The magnetization curve of the spin-½ Heisenberg comb

Each cell n ∈ ℤ has spins aₙ and bₙ of length ½ (ħ = 1), and

H = H₀ − h Sᶻ_total, with H₀ = Σₙ [aₙ·aₙ₊₁ + 0.5 aₙ·bₙ].

Bound M, the ground state's Sᶻ per cell, for h ≥ 0.

Bounds on energies, M and h are rounded outwards (lower ones down, upper ones up). Widths come from the printed bounds.

Let e(h) be the ground-state energy per cell. At h = 1.6, the translates of

K = 0.3 a₁·a₂ + 0.4 a₂·a₃ + 0.3 a₃·a₄ + 0.18 a₁·b₁ + 0.16 a₂·b₂ + 0.16 a₃·b₃ − 0.26 aᶻ₁ − 0.6 aᶻ₂ − 0.58 aᶻ₃ − 0.16 aᶻ₄ − 0.66 bᶻ₁ − 0.46 bᶻ₂ − 0.48 bᶻ₃

add up to H. The lowest sectors of K begin at −1.058 for total Sᶻ = ½ (35 states), −1.4084 for 3/2 (21), −1.399 for 5/2 (7) and −1.225 for 7/2 (1). So e(1.6) ≥ −1.409.

Below, L ≤ e comes in the same way from clusters of up to nine spins, with the best added operator that cancels between translates. These are separate certificates, which are not printed, and L(1.6) = −1.39 improves on the bound from K. A matrix-product state with ⟨H₀⟩ ≤ ε and magnetization m (both rounded safely) gives e ≤ U = ε − hm, rounded up. Reversing all spins shows that M ≥ 0 for h > 0. A ground state at h is a trial state at h′, so (h′ − h)M ≤ U(h) − L(h′), and the best h′ on each side gives the last column. A cluster certificate proves M = 1 for h > 2.281.

h | ε | m | U | L | proved M
0 | −0.5796 | 0 | −0.5796 | −0.5895 | within ±0.17
0.2 | −0.5444 | 0.2824 | −0.6008 | −0.612 | 0.05 to 0.49
0.4 | −0.4956 | 0.4573 | −0.6785 | −0.698 | 0.33 to 0.57
0.6 | −0.4687 | 0.5126 | −0.7762 | −0.798 | 0.41 to 0.61
0.8 | −0.4444 | 0.5474 | −0.8823 | −0.905 | 0.46 to 0.64
1 | −0.4158 | 0.5792 | −0.995 | −1.024 | 0.49 to 0.66
1.2 | −0.3802 | 0.6116 | −1.1141 | −1.144 | 0.52 to 0.69
1.4 | −0.3351 | 0.6462 | −1.2397 | −1.264 | 0.55 to 0.73
1.6 | −0.2771 | 0.6848 | −1.3727 | −1.39 | 0.58 to 0.78
1.8 | −0.1999 | 0.7301 | −1.514 | −1.529 | 0.62 to 0.82
2 | −0.0896 | 0.788 | −1.6656 | −1.682 | 0.68 to 0.88
2.2 | 0.1053 | 0.8803 | −1.8313 | −1.8413 | 0.75 to 0.97
2.4 | 0.375 | 1 | −2.025 | −2.025 | 1

The trial magnetization rises at every step of this grid until it saturates.

At h = 1.2, the rows 0.6 and 1.6 give (−0.798 + 1.1141)/0.6 ≤ M ≤ (−1.1141 + 1.39)/0.4. That interval depends on the cluster (a run of sites in the order a₁, b₁, a₂, …) as follows. The row a₁…a₄ beats the −1.409 of K on the same cluster, because K has only simple weights and no other added operator.

best of up to three clusters of each length, by the sum of both L | L(0.6) | L(1.6) | M(1.2) | width, as a part of saturation | time
a₁b₁a₂ | −1.077 | −1.569 | 0.06 to 1 | 94% | 0.04 s
a₁…b₂ | −1.066 | −1.566 | 0.08 to 1 | 92% | 0.05 s
a₁…a₃ | −0.833 | −1.454 | 0.46 to 0.85 | 39% | 0.08 s
a₁…b₃ | −0.829 | −1.452 | 0.47 to 0.85 | 38% | 0.1 s
a₁…a₄ | −0.825 | −1.401 | 0.48 to 0.72 | 24% | 0.2 s
a₁…b₄ | −0.825 | −1.401 | 0.48 to 0.72 | 24% | 0.5 s
first table (up to 9 spins) | −0.798 | −1.39 | 0.52 to 0.69 | 17% | 5 s

The rounded table can't prove an exactly flat plateau, but it limits how wide one can be. A state of magnetization M has ⟨H₀⟩ ≥ L + hM for every row of the first table. To be a ground state it must lie at or below every trial energy, which is possible only between the fields listed here for chosen values of M.

M | ⟨H₀⟩ ≥ | lowest h | highest h
0 | −0.5895 | 0 | (−0.5444 + 0.5895)/0.2824 ≤ 0.16
1/2 | −0.498 | (−0.498 + 0.5444)/(0.5 − 0.2824) ≥ 0.21 | (−0.4158 + 0.498)/(0.5792 − 0.5) ≤ 1.04